Is there a gap in a qutrit chain with the move 00 ↔ 21?

Each site of an infinite chain has the states |0⟩, |1⟩, |2⟩, and H = Σhᵢ, where hᵢ acts on 2 consecutive sites as P₁ + P₂, with orthogonal projectors on
P₁: 2|00⟩ − |21⟩
P₂: the span of |01⟩, |11⟩, |20⟩
Bound Δ, the infimum of the positive spectrum over all finite defects and domain walls between zero-energy states.

All bounds are rounded outwards (lower ones down, upper ones up). The percentage width comes from the printed bounds.

The moves conserve the count N(1) − N(2). Up to period 3, the repeating pattern on which no term acts is 2.

Upper bounds. H maps a finite defect in such patterns only to other shapes and positions of it, and any positive level among these is at least Δ. A search of thousands of defects for low levels gave these examples:
- …222 11 222… and …222 001 222… form a closed class, which stays in place. On it 5H = [[6,−2], [−2,14]]. Here the lowest level is (10 − 2√5)/5 ≤ 1.106.
- …222 0 222… cannot move. On it H = 1.
- …222 1 222… and …222 00 222… form a closed class, which stays in place. On it 5H = [[1,−2], [−2,9]]. Here the lowest level is (5 − 2√5)/5 ≤ 0.1056.

On 3 sites, h₁+h₂ splits the strings on which it acts into connected classes:
000 021 210: [[8,−2,−2], [−2,1,0], [−2,0,1]]/5, eigenvalues 0, 1/5, 9/5
001 211: [[9,−2], [−2,6]]/5, eigenvalues 1, 2
002 212 (and 1 more with this spectrum): [[4,−2], [−2,1]]/5, eigenvalues 0, 1
010 (and 8 more with this spectrum): 1
011 (and 2 more with this spectrum): 2
200 221: [[9,−2], [−2,1]]/5, characteristic polynomial 5x² − 10x + 1, eigenvalues (5 − 2√5)/5, (5 + 2√5)/5

Lower bounds. Let εₘ be the least nonzero level of m consecutive terms with open ends. Terms more than 1 apart commute, so their products are ≥ 0, and ‖h‖ ≤ 1. Squaring the block and adding its translates, as Knabe did, then gives Δ ≥ (mεₘ − 1)/(m − 1), which no length below makes positive. More flexibly, a semidefinite program makes Σᵢⱼhᵢhⱼ/(m − |i − j|) − γΣhᵢ/m + Y⊗1 − 1⊗Y ≥ 0 on the block, where Y acts on the excited states of m − 1 terms, within each class of strings that they connect. Over all translates Y cancels and only distant products are missing, so H² ≥ γH and Δ ≥ γ.
m | largest matrix | εₘ ≥ | in the class of | unknowns in Y | γ | seconds
2 | 3 | 0.1055 | 200 | 4 | fails (≈ −0.60) | 0.02
3 | 5 | 0.1055 | 0200 | 23 | fails (≈ −0.037) | 0.05
4 | 8 | 0.1055 | 00200 | 98 | 0.0596 | 0.6
5 | 13 | 0.1055 | 000200 | 375 | 0.0596 | 2
6 | 21 | 0.0952 | 0000000 | 1377 | 0.0596 | 6

What mattered at m = 6. Each version of that inequality is limited by a worst block state (uncertified), whose products at distance 0, 1, … add up to about the best γ, in units of its energy. With Y = 0 it has 2, 8, 16, 24, 32, 18% of its energy on successive terms (averaged over degenerate states), whereas Y forces equal shares.
version | % of its energy in the leading parts of h | products by distance | γ
Y = 0 | P₁: 50, P₂: 50 | 1.000, −1.073, ≈0, ≈0, ≈0, ≈0 | none
no products beyond distance 1 | P₁: 72, P₂: 28 | 1.000, −1.200 | none
full | P₁: 100 | 1.0000, −1.0655, 0.1252, ≈0, ≈0, ≈0 | 0.0596

So 0.0596 ≤ Δ ≤ 0.1056, a width of 44% of the upper bound.